Quantum bond vibrations in a C₁₄H₁₂ skeleton with two six-membered rings

In a Su–Schrieffer–Heeger model without Coulomb terms, 14 π electrons in all, each of spin ½, move on 14 carbon atoms, bonded along 1–2–3–4–5–6–7–8–9–10–5, 6–14–13–12–11–7. The one-electron matrix h has −t on each of the 15 bonds, and each t is the coordinate of its own untruncated oscillator, with the potential (t − 1)²/κ and the quantum ω. In units of an unstrained bond's hopping, κ = 0.5 and ω = 0.1. Enclose the ground energy E, counted from the free oscillators' zero-point energy.

Bounds are rounded outwards (lower ones down, upper ones up), and both terms of a bond's energy are rounded so as to lower it. The tables' gaps come from the printed numbers.

At t = 1, det(x + h) = (x − 1)(x + 1)(x¹² − 14x¹⁰ + 72x⁸ − 171x⁶ + 189x⁴ − 83x² + 9). The occupied Hückel levels are −2.370, −1.808, −1.566, −1.341, −1.000, −0.841, −0.397, which before rounding give −18.644. A Lewis structure that doubles 1–2, 3–4, 5–10, 6–14, 7–11, 8–9, 12–13, at t = 1.5, gives E ≤ −7·2.5 = −17.5.

At any geometry the electrons' energy is at least −tr|X|, with X = h − μ, and tr|X| ≤ tr(A + XA⁻¹X)/2 for every matrix A > 0. That is quadratic in the t's, so H lies above a set of softened harmonic oscillators. For μ = 0 and a diagonal A, each atom adds −A/2. A bond gains −ct², with c the mean of 1/A on its two atoms, and its ground energy is −c/(1 − κc) + (ω/2)(√(1 − κc) − 1).
A = 2, as in McClelland's bound, gives E ≥ −14·1 − 15(0.6667 + 0.0067) = −24.101. Better, take A = 1.4 on the one atom with one bond, 1.9 on the ten atoms with two bonds and 2.3 on the three atoms with three bonds:
one bond of type 1–2: c = 165/266, 1 − κc = 367/532, energy −0.8992 − 0.0085
seven bonds of type 2–2: c = 10/19, 1 − κc = 14/19, energy −0.7143 − 0.0071
five bonds of type 2–3: c = 210/437, 1 − κc = 332/437, energy −0.6326 − 0.0065
two bonds of type 3–3: c = 10/23, 1 − κc = 18/23, energy −0.5556 − 0.0058
So E ≥ −(1·1.4 + 10·1.9 + 3·2.3)/2 − 1·0.9077 − 7·0.7214 − 5·0.6391 − 2·0.5614 = −23.9258.

From above, relaxing the bonds to t = 1 + κp, with p the bond order, moves the levels to −3.05, −2.38, −2.09, −1.76, −1.29, −1.16, −0.62, at an elastic cost of 3.039. From the unrounded levels, that determinant gives E ≤ −21.662, and mixing in states with one phonon and one electron–hole pair gives E ≤ −21.697 (40 ms). The unrounded levels' HOMO–LUMO gap goes from 0.793 to 1.244. The tables give upper minus lower bound relative to the upper bound's gain over Hückel, here 3.053. The choice A = |X|, with μ at the Fermi level, makes the inequality exact at one geometry. At the relaxed one its diagonal is 1.32, 1.82, 1.69, 1.68, 2.01, 2.02, 2.06, 1.68, 1.78, 1.69, 1.71, 1.77, 1.76, 1.72. The first two rows are worked above, and each later bound is a separate certificate with a full matrix A.
A | E ≥ | gap
a number | −24.101 | 79%
by number of bonds | −23.9258 | 73%
|X| with every t ≈ 1.31 | −21.905 | 6.8%
|X| at the relaxed geometry | −21.810 | 3.7%
optimized (10 ms) | −21.809 | 3.7%

At the relaxed geometry the comparison potential touches the true one and is convex, so for classical nuclei that geometry is the global minimum (to 10⁻⁶ in energy). The optimized A leaves frequencies of 0.70, 0.73, 0.75, 0.76, 0.77, 0.79, 0.79, 0.81, 0.83, 0.84, 0.85, 0.86, 0.86, 0.87, 0.88 times ω. Against the determinant it loses 0.147, 0.79% of that in the potential's minimum and 99.21% in zero-point energy, while the phonon admixture gains 0.035. Uncertified:
bonds | Hückel p | relaxed t | mean t in the lower bound
1–2 | 0.87 | 1.45 | 1.45
2–3 | 0.48 | 1.21 | 1.21
3–4 | 0.79 | 1.42 | 1.41
4–5 | 0.46 | 1.20 | 1.21
5–6 | 0.49 | 1.25 | 1.25
5–10 | 0.64 | 1.34 | 1.33
6–7 | 0.52 | 1.27 | 1.27
6–14 | 0.57 | 1.28 | 1.28
7–8 | 0.55 | 1.27 | 1.27
7–11 | 0.56 | 1.27 | 1.27
8–9 | 0.71 | 1.36 | 1.36
9–10 | 0.63 | 1.30 | 1.30
11–12 | 0.72 | 1.37 | 1.37
12–13 | 0.61 | 1.29 | 1.29
13–14 | 0.71 | 1.37 | 1.36

one change | range of relaxed t | E ≥, relaxed A | E ≥, optimized A | E ≤ | gap
ω = 0.03 | as above | −21.707 | −21.707 | −21.673 | 1.1%
ω = 0.3 | as above | −22.104 | −22.094 | −21.758 | 11%
ω = 0.5 | as above | −22.398 | −22.371 | −21.811 | 18%
ω = 1 | as above | −23.132 | −23.035 | −21.917 | 34%
κ = 0.1 | 1.05 to 1.09 | −19.280 | −19.280 | −19.253 | 4.4%
κ = 0.2 | 1.09 to 1.18 | −19.913 | −19.913 | −19.863 | 4.1%
κ = 0.3 | 1.13 to 1.27 | −20.546 | −20.545 | −20.473 | 3.9%
κ = 1.2 | 1.40 to 2.13 | −26.237 | −26.234 | −26.017 | 2.9%
κ = 1.5 | 1.46 to 2.43 | −28.142 | −28.138 | −27.887 | 2.7%